A particle in an octomino

A · · · ·
B C · · ·
D E F G H

A to H are unit squares. Bound the lowest eigenvalue λ of the continuum −∇² in the lettered region, with ψ = 0 on its walls. Is the five-point finite-difference eigenvalue a bound here?

Bounds are rounded outwards (lower ones down, upper ones up). Gaps and percentages come from the printed bounds.

Enlarging the region lowers λ, so the enclosing 5×3 box gives λ ≥ π²(1/25 + 1/9) ≥ 1.491. Rounding it into a disc of the same area 8 also lowers it (Faber–Krahn), so λ ≥ 2.4048²π/8 ≥ 2.271. Along a wall-to-wall chord of length ℓ, the kinetic energy is at least π²/ℓ² per unit probability. Summed over the axis-parallel chords through a point, 1/ℓ² is 1/25 + 1/9 = 34/225 in D; 1/25 + 1/4 = 29/100 in E; 1/9 + 1/4 = 13/36 in B; 1/4 + 1/4 = 1/2 in C; 1/25 + 1 = 26/25 in F, G and H; 1/9 + 1 = 10/9 in A. So λ ≥ 34π²/225 ≥ 1.491.

The inscribed 2×2 rectangle BCDE gives λ ≤ π²/2 ≤ 4.935. A better trial state mixes the normalized ground states of three rectangles, each extended by zero: u₁ on BCDE (2×2, level 4.935), u₂ on DEFGH (5×1, level 10.27) and u₃ on ABD (1×3, level 10.97). Where they overlap, (∫uᵢuⱼ, ∫∇uᵢ·∇uⱼ) is (0.273, 0.784) for u₁u₂; (0.486, 1.74) for u₁u₃; (0.0624, 0.0931) for u₂u₃. These are rounded to the safe side, and ψ = 10u₁ + u₂ + u₃ has ∫ψ² ≥ 117.3048 and ∫|∇ψ|² ≤ 565.4062, so λ ≤ 4.820.

Hersch's method gives each shared edge its own number p, and adds p∫ψ² over that edge to the energy on one side and −p∫ψ² on the other, which changes nothing in total. Each square then separates into intervals with these Robin coefficients at their ends (∞ at walls), and λ is at least the lowest square's level. The table gives each interval's two coefficients and its ground state, with rounded constants and coordinates measured within the square, and adds up the exact levels, each rounded down.

square | x ends: ground state | y ends: ground state | level ≥
A | (∞, ∞): sin(πx) | (−2.4, ∞): sinh(2.36(1−y)) | 9.86 − 5.56 = 4.30
B | (∞, 0.1): sin(1.63x) | (0.2, 2.4): sin(1.25(1−y) + 0.48) | 2.66 + 1.56 = 4.22
C | (−0.1, ∞): sin(1.50(1−x)) | (−0.2, ∞): sin(1.43(1−y)) | 2.26 + 2.05 = 4.31
D | (∞, −0.1): sin(1.50x) | (∞, −0.2): sin(1.43y) | 2.26 + 2.05 = 4.31
E | (0.1, 2.3): sin(1.18(1−x) + 0.47) | (∞, 0.2): sin(1.69y) | 1.39 + 2.85 = 4.24
F | (−2.3, 2.3): exp(−2.3x) | (∞, ∞): sin(πy) | −5.29 + 9.86 = 4.57
G | (−2.3, 2.4): sinh(2.30(1−x) + 1.9) | (∞, ∞): sin(πy) | −5.29 + 9.86 = 4.57
H | (−2.4, ∞): sinh(2.36(1−x)) | (∞, ∞): sin(πy) | −5.56 + 9.86 = 4.30

Hence λ ≥ 4.22, set by B. Subdividing tightens this. Each row below uses the optimal p on its grid for the lower bound, and Rayleigh–Ritz with piecewise biquadratic functions for the upper one. Graded parts grow as 1:3:5:… from both ends.

parts per side | numbers p | functions | lower | upper | gap/upper | time
1 | 8 | 17 | 4.27 | 4.59 | 7.0% | 6 ms
2 equal | 48 | 97 | 4.37 | 4.53 | 3.5% | 10 ms
4 equal | 224 | 449 | 4.438 | 4.511 | 1.6% | 20 ms
8 equal | 960 | 1921 | 4.473 | 4.506 | 0.73% | 80 ms
8 graded | 960 | 1921 | 4.487 | 4.503 | 0.36% | 70 ms
16 graded | 3968 | 7937 | 4.4979 | 4.5024 | 0.10% | 0.4 s

The certificate's 4.22 closes 87% of the gap between Faber–Krahn's 2.271 and the upper bound 4.5024.

On a box, the five-point Laplacian always underestimates λ. On this region it gives, in floating point:

spacing | inner points | eigenvalue | verdict
1/2 | 17 | 4.4618 | too low
1/3 | 49 | 4.5194 | too high
1/4 | 97 | 4.5291 | too high
1/6 | 241 | 4.5275 | too high
1/8 | 449 | 4.5230 | too high
1/12 | 1057 | 4.5166 | too high
1/16 | 1921 | 4.5129 | too high
1/24 | 4417 | 4.5090 | too high

It errs on both sides, so it is no bound of either kind.